Quantum bond vibrations in an acyclic C₁₄H₁₆ skeleton

In a Su–Schrieffer–Heeger model without Coulomb terms, 14 π electrons in all, each of spin ½, move on 14 carbon atoms, bonded along 1–2–3–4–5–6–7–8–9–10–11–12, 5–14, 10–13. The one-electron matrix h has −t on each of the 13 bonds, and each t is the coordinate of its own untruncated oscillator, with the potential (t − 1)²/κ and the quantum ω. In units of an unstrained bond's hopping, κ = 0.4 and ω = 0.1. Enclose the ground energy E, counted from the free oscillators' zero-point energy.

Bounds are rounded outwards (lower ones down, upper ones up), and both terms of a bond's energy are rounded so as to lower it. The tables' gaps come from the printed numbers.

At t = 1, det(x + h) = (x⁴ − 4x² + 1)(x¹⁰ − 9x⁸ + 27x⁶ − 32x⁴ + 13x² − 1). The occupied Hückel levels are −2.064, −1.932, −1.557, −1.268, −0.779, −0.518, −0.315, which give −16.866. A Lewis structure that doubles 1–2, 3–4, 5–14, 6–7, 8–9, 10–13, 11–12, at t = 1.4, gives E ≤ −7·2.4 = −16.8.

At any geometry the electrons' energy is at least −tr|X|, with X = h − μ, and tr|X| ≤ tr(A + XA⁻¹X)/2 for every matrix A > 0. That is quadratic in the t's, so H lies above a set of softened harmonic oscillators. For μ = 0 and a diagonal A, each atom adds −A/2. A bond gains −ct², with c the mean of 1/A on its two atoms, and its ground energy is −c/(1 − κc) + (ω/2)(√(1 − κc) − 1).
A = 1.8, as in McClelland's bound, gives E ≥ −14·0.9 − 13(0.7143 + 0.006) = −21.9639. Better, take A = 1.3 on the four atoms with one bond, 1.8 on the eight atoms with two bonds and 2.2 on the two atoms with three bonds:
two bonds of type 1–2: c = 155/234, 1 − κc = 86/117, energy −0.9012 − 0.0072
two bonds of type 1–3: c = 175/286, 1 − κc = 108/143, energy −0.8102 − 0.0066
five bonds of type 2–2: c = 5/9, 1 − κc = 7/9, energy −0.7143 − 0.006
four bonds of type 2–3: c = 50/99, 1 − κc = 79/99, energy −0.633 − 0.0054
So E ≥ −(4·1.3 + 8·1.8 + 2·2.2)/2 − 2·0.9084 − 2·0.8168 − 5·0.7203 − 4·0.6384 = −21.6055.

From above, relaxing the bonds to t = 1 + κp, with p the bond order, moves the levels to −2.55, −2.39, −1.97, −1.62, −1.08, −0.75, −0.49, at an elastic cost of 2.445. From the unrounded levels, that determinant gives E ≤ −19.272, and mixing in states with one phonon and one electron–hole pair gives E ≤ −19.295 (30 ms). The unrounded levels' HOMO–LUMO gap goes from 0.630 to 0.988. The tables give upper minus lower bound relative to the upper bound's gain over Hückel, here 2.429. The choice A = |X|, with μ at the Fermi level, makes the inequality exact at one geometry. At the relaxed one its diagonal is 1.23, 1.72, 1.62, 1.58, 2.01, 1.55, 1.64, 1.63, 1.56, 2.00, 1.69, 1.28, 1.12, 1.09. The first two rows are worked above, and each later bound is a separate certificate with a full matrix A.
A | E ≥ | gap
a number | −21.9639 | 110%
by number of bonds | −21.6055 | 95%
|X| with every t ≈ 1.26 | −19.540 | 10%
|X| at the relaxed geometry | −19.393 | 4.0%
optimized (9 ms) | −19.392 | 4.0%

At the relaxed geometry the comparison potential touches the true one and is convex, so for classical nuclei that geometry is the global minimum (to 10⁻⁶ in energy). The optimized A leaves frequencies of 0.72, 0.73, 0.75, 0.76, 0.79, 0.81, 0.81, 0.84, 0.86, 0.88, 0.88, 0.90, 0.90 times ω. Against the determinant it loses 0.120, 0.86% of that in the potential's minimum and 99.14% in zero-point energy, while the phonon admixture gains 0.023. Uncertified:
bonds | Hückel p | relaxed t | mean t in the lower bound
1–2 | 0.87 | 1.36 | 1.36
2–3 | 0.48 | 1.17 | 1.17
3–4 | 0.80 | 1.34 | 1.33
4–5 | 0.43 | 1.16 | 1.16
5–6 | 0.44 | 1.16 | 1.16
5–14, 6–7, 8–9 | 0.78 | 1.33 | 1.32
7–8 | 0.52 | 1.18 | 1.19
9–10 | 0.45 | 1.16 | 1.16
10–11 | 0.40 | 1.14 | 1.14
10–13 | 0.79 | 1.34 | 1.33
11–12 | 0.91 | 1.37 | 1.37

one change | range of relaxed t | E ≥, relaxed A | E ≥, optimized A | E ≤ | gap
ω = 0.03 | as above | −19.309 | −19.309 | −19.279 | 1.2%
ω = 0.3 | as above | −19.634 | −19.625 | −19.336 | 12%
ω = 0.5 | as above | −19.874 | −19.850 | −19.371 | 19%
ω = 1 | as above | −20.475 | −20.389 | −19.441 | 37%
κ = 0.1 | 1.04 to 1.09 | −17.496 | −17.496 | −17.467 | 4.8%
κ = 0.2 | 1.08 to 1.18 | −18.127 | −18.126 | −18.072 | 4.5%
κ = 0.3 | 1.11 to 1.28 | −18.759 | −18.758 | −18.682 | 4.2%
κ = 1.2 | 1.35 to 2.15 | −24.548 | −24.546 | −24.340 | 2.8%
κ = 1.5 | 1.40 to 2.44 | −26.518 | −26.516 | −26.285 | 2.5%